One qubit and two modes with transverse coupling

With Pauli matrices X, Y, Z and untruncated oscillators a and b, in units of a's quantum,
H = Z + a†a + 2b†b + 0.8X(a + a†) + 0.5X(b + b†).
Bound the ground energy E from below, by sums of squares and by constraints on the ground state's moments.

Bounds are rounded outwards (lower ones down, upper ones up). Gaps and percentages come from the printed numbers, unless stated otherwise.

H is real and commutes with Z(−1)^(a†a + b†b). A Ritz state with up to 10 quanta gives E ≤ −1.32808899, which is S ≈ 0.328 below the uncoupled level at −1.000. Dropping the squares A†A with A = 0.8X + a and 2A†A with A = 0.25X + b leaves −0.765 + Z, so E ≥ −1.7650, a gap of 1.3 S.

Any other squares A†A may be dropped too, if what remains acts on the qubit alone. Letting A combine a, a†, b, b† and qubit operators of the same symmetry gives −1.3788, closing 88% of that gap. Further terms in A, the best pair first:
Za and Za†: −1.3388, 98% closed (in their place, the pair with Zb would reach about −1.3669).
Zb and Zb†: −1.3359, 98% closed.

Pruned and rounded, such a certificate is H = R + Σ Qᵢⱼvᵢ†vⱼ, with Q positive semidefinite and given by its lower triangle:
v = (X, iY, a, a†, b, b†, Za, Za†),
Q = [0.62; −0.54, 0.64; 0.21, −0.05, 0.44; 0.1, −0.11, −0.02, 0.04; 0.41, −0.1, −0.03, 0, 1.97; 0.09, −0.1, 0, 0.03, 0, 0.03; −0.17, 0.36, 0.04, −0.02, 0.03, −0.03, 0.47; −0.11, 0.13, 0.02, −0.04, 0.03, −0.03, 0.02, 0.05].
Expanding reproduces H's terms with oscillators, for example:
Xa: 0.21 + 0.1 + 0.36 + 0.13 = 0.8
Xb: 0.41 + 0.09 = 0.5
a†a: 0.44 + 0.04 + 0.47 + 0.05 = 1
b†b: 1.97 + 0.03 = 2
iYa: 0.17 − 0.11 + 0.05 − 0.11 = 0
iYb: 0.1 − 0.1 = 0
a²: −0.02 + 0.02 = 0
b†a: −0.03 + 0.03 = 0
Za²: 0.02 − 0.02 = 0
Za†a: 2·0.04 − 2·0.04 = 0
What remains is R = −1.38, so E ≥ −1.38. This short version closes 88% of the first gap.

Allowing every A that is linear in the oscillators is the same as minimizing ⟨H⟩ over moments of degree 2 with all ⟨A†A⟩ ≥ 0, and gives −1.3359. An eigenstate also has ⟨[H, O]⟩ = 0, which that optimum violates. Of the most violated cases, these four gain most, with shares from unrounded bounds:
[H, Xa] = −0.8 − Xa + 2iYa has the mean 0.035. Imposed alone, it closes 8.6% of what is left.
[H, iYa] = −0.8Z + 2Xa − iYa − 1.6(Za² + Za†a) − Zab − Zb†a has the mean 0.036. Imposed alone, it closes 1.6% of what is left.
[H, Xb] = −0.5 − 2Xb + 2iYb has the mean 0.013. Imposed alone, it closes under 1% of what is left.
[H, iYb] = −0.5Z + 2Xb − 2iYb − 1.6(Zab + Za†b) − Zb² − Zb†b has the mean 0.012. Imposed alone, it closes under 1% of what is left.
A ground state has ⟨O†[H, O]⟩ ≥ 0 as well, since O cannot lower its energy. The cases that limit the fourth moments are
O = a²: ⟨1.6Xa†²a + 2a†²a²⟩ ≤ 0.
O = ab: ⟨0.5Xa†b†a + 0.8Xa†b†b + 3a†b†ab⟩ ≤ 0.
O = b²: ⟨Xb†²b + 4b†²b²⟩ ≤ 0.

In the table O runs over the products whose commutator fits the degree, and ⟨Oᵢ†[H, Oⱼ]⟩ is a positive matrix.
constraints | moments | lower bound | gap/S | time
degree 2: squares | 17 | −1.3359 | 0.024 | 8 ms
and [H, O] | 17 | −1.3320 | 0.012 | 9 ms
and O†[H, O] | 17 | −1.3320 | 0.012 | 20 ms
degree 4: squares alone | 75 | −1.3359 | 0.024 | 30 ms
and O†[H, O] for O = a², ab, b² | 75 | −1.32824 | 4.6e-4 | 30 ms
and [H, O] | 75 | −1.328161 | 2.2e-4 | 30 ms
and O†[H, O] | 75 | −1.32808903* | 1.2e-7 | 80 ms
*Proved, but the solver was too inaccurate to tell whether these constraints give more.
Squares of degree 4 alone gain nothing, as their quartic terms cannot cancel. The solver's residuals are bounded with the ground state's ‖aᵏψ‖ ≤ 0.8ᵏ and ‖bᵏψ‖ ≤ 0.25ᵏ, which follow from taking those powers for O. Maximizing ⟨H⟩ under the last row's constraints gives E ≤ −1.3280889 with no trial state.

With ⟨H⟩ held below the Ritz bound, the sixth row encloses these moments of the equal mixture of ground states:
moment | first row's optimum (uncertified) | proved
⟨Z⟩ | −0.769 | [−0.7809, −0.7806]
⟨Xa⟩ | −0.421 | [−0.3921, −0.3918]
⟨Xb⟩ | −0.164 | [−0.1574, −0.1572]
⟨a²⟩ | 0.337 | [0.3134, 0.3137]
⟨a†a⟩ | 0.211 | [0.1826, 0.1829]
⟨b†b⟩ | 0.030 | [0.0272, 0.0273]